A one-dimensional atom A₂BC with contact forces

The real line holds two bosons A of mass 2 and charge −1, one particle B of mass 1 and charge −1 and a fixed centre C of charge 6. H = Σpᵢ²/2mᵢ + Σgᵢⱼδ(xᵢ − xⱼ) over six pairs (ħ = 1), with the charges' products g(AA) = 1, g(AB) = 1, g(AC) = −6 and g(BC) = −6. Is A₂BC stable, and where is the bottom E of its spectrum?

Decimal bounds, including those on the margin of stability, are rounded outwards (lower ones down, upper ones up). Percentages come from the printed bounds.

A pair of reduced mass μ has the cusp exp(−κ|x|), with κ = −μg: κ(AA) = −1 × 1 = −1, κ(AB) = −1 × 2/3 = −2/3, κ(AC) = 6 × 2 = 12 and κ(BC) = 6 × 1 = 6. So AC is bound at −½ × 12 × 6 = −36 and BC is bound at −½ × 6 × 6 = −18.

Share each particle's kinetic energy equally among its attractive pairs (one for A, one for B), which then have reduced masses μ(AC) = 2 and μ(BC) = 1. Dropping the AA and AB repulsion leaves E ≥ −Σμg²/2 = −90.

Barta: E is at least the least Hψ/ψ of any positive ψ. The product ψ of the six cusps cancels every δ, and decays in each gap at the rate a = Σκ of the pairs spanning it. With vᵢ = −∂ᵢ ln ψ/mᵢ, the six orderings up to reflection have
ordering | a | v | Hψ/ψ = −Σ½mv² | probability, rounded to sum to 1
AABC | 31/3, 68/3, 30 | −31/6, −37/6, −22/3, 0 | −961/36 − 1369/36 − 242/9 = −1649/18 | 0.0403
AACB | 31/3, 68/3, 14/3 | −31/6, −37/6, 0, 14/3 | −961/36 − 1369/36 − 98/9 = −1361/18 | 0.2588
ABAC | 31/3, 49/3, 30 | −31/6, −6, −41/6, 0 | −961/36 − 18 − 1681/36 = −1645/18 | 0.0559
ABCA | 31/3, 49/3, 31/3 | −31/6, −6, 0, 31/6 | −961/36 − 18 − 961/36 = −1285/18 | 0.1622
ACAB | 31/3, 49/3, 14/3 | −31/6, 0, 35/6, 14/3 | −961/36 − 1225/36 − 98/9 = −1289/18 | 0.3591
BAAC | 14/3, 49/3, 30 | −14/3, −35/6, −41/6, 0 | −98/9 − 1225/36 − 1681/36 = −1649/18 | 0.1237
The least value, in AABC and BAAC, proves E ≥ −1649/18 ≥ −91.6112. The probabilities go as 1/Πa, and averaging with their unrounded values gives E ≤ −76.9946.

The v need not be a gradient. Squaring ∂ᵢ + mᵢvᵢ proves E ≥ −max Σ½mv² whenever the separation speeds of two neighbours, before and after their exchange, add up to at least −2g: −2 for AA, −2 for AB, 12 for AC and 12 for BC. The centre C keeps v = 0. The optimum rounds to this, with v reversed and negated in mirror images.
ordering | v | Σ½mv²
AABC | −4.65, −5.65, −6.9, 0 | 77.35
AACB | −5.15, −6.15, 0, 5.1 | 77.35
ABAC | −4.68, −5.56, −6.31, 0 | 77.1753
ABCA | −5.19, −6, 0, 5.69 | 77.3122
ACAB | −5.67, 0, 5.85, 4.66 | 77.2292
BAAC | −4.21, −5.33, −6.33, 0 | 77.33985
In ACAB, for instance, AC has 5.67 + 6.33 = 12 with CAAB, CA has 5.85 + 6.15 = 12 with AACB and AB has −1.19 − 0.81 = −2 with ACBA. Hence E ≥ −77.35.

For an upper bound, let the rate in a gap depend freely on the two groups that it separates: a = 10.7 for A–ABC, 4.8 for B–A₂C, 29.2 for C–A₂B, 22.7 for A₂–BC and 16.4 for AB–AC.
ordering | probability, rounded to sum to 1 | v | Σ½mv² | contacts Σga
AABC | 0.0421 | −5.35, −6, −6.5, 0 | 85.75 | 10.7 + 22.7 − 175.2 = −141.8
AACB | 0.2561 | −5.35, −6, 0, 4.8 | 76.14 | 10.7 − 136.2 − 28.8 = −154.3
ABAC | 0.0583 | −5.35, −5.7, −6.4, 0 | 85.83 | 10.7 + 16.4 − 175.2 = −148.1
ABCA | 0.1591 | −5.35, −5.7, 0, 5.35 | 73.49 | 10.7 − 98.4 − 64.2 = −151.9
ACAB | 0.3545 | −5.35, 0, 5.8, 4.8 | 73.78 | −64.2 − 98.4 + 4.8 = −157.8
BAAC | 0.1299 | −4.8, −5.8, −6.4, 0 | 86.12 | 4.8 + 16.4 − 175.2 = −154
The unrounded entries give E ≤ −77.0835, and sums of 3, 8 and 24 such functions, with identical particles told apart and then symmetrized, give −77.1011, −77.1477 and −77.1659 (1.4 s).

Against E ≤ −77.1659, relative gaps are 17% for shared kinetic energy, 19% for Barta and 0.16% for the unrounded v, whose bound is −77.2900 (10 ms). Dropping the AA repulsion lowers that to −82.774. Dropping the AB repulsion lowers that to −84.368. Uncertified, the optimum's multipliers (and the trial state) give probability 0.344 (0.351) to ACAB, 0.249 (0.253) to AACB and 0.155 (0.157) to ABCA, the trial state's three likeliest orderings, while ⟨δ⟩ is 5.11 (5.23) for AA, 3.15 (3.22) for AB, 11.30 (11.30) for AC and 5.07 (5.07) for BC.

The same bound on the fragments gives thresholds of at least −66.3753 for B + A₂C, at least −50.2594 for A + ABC, −36 for AB + AC, −18 for A₂ + BC and 0 for C + A₂B. So A₂BC is stable, by at least 10.7906, or about 14% of |E|.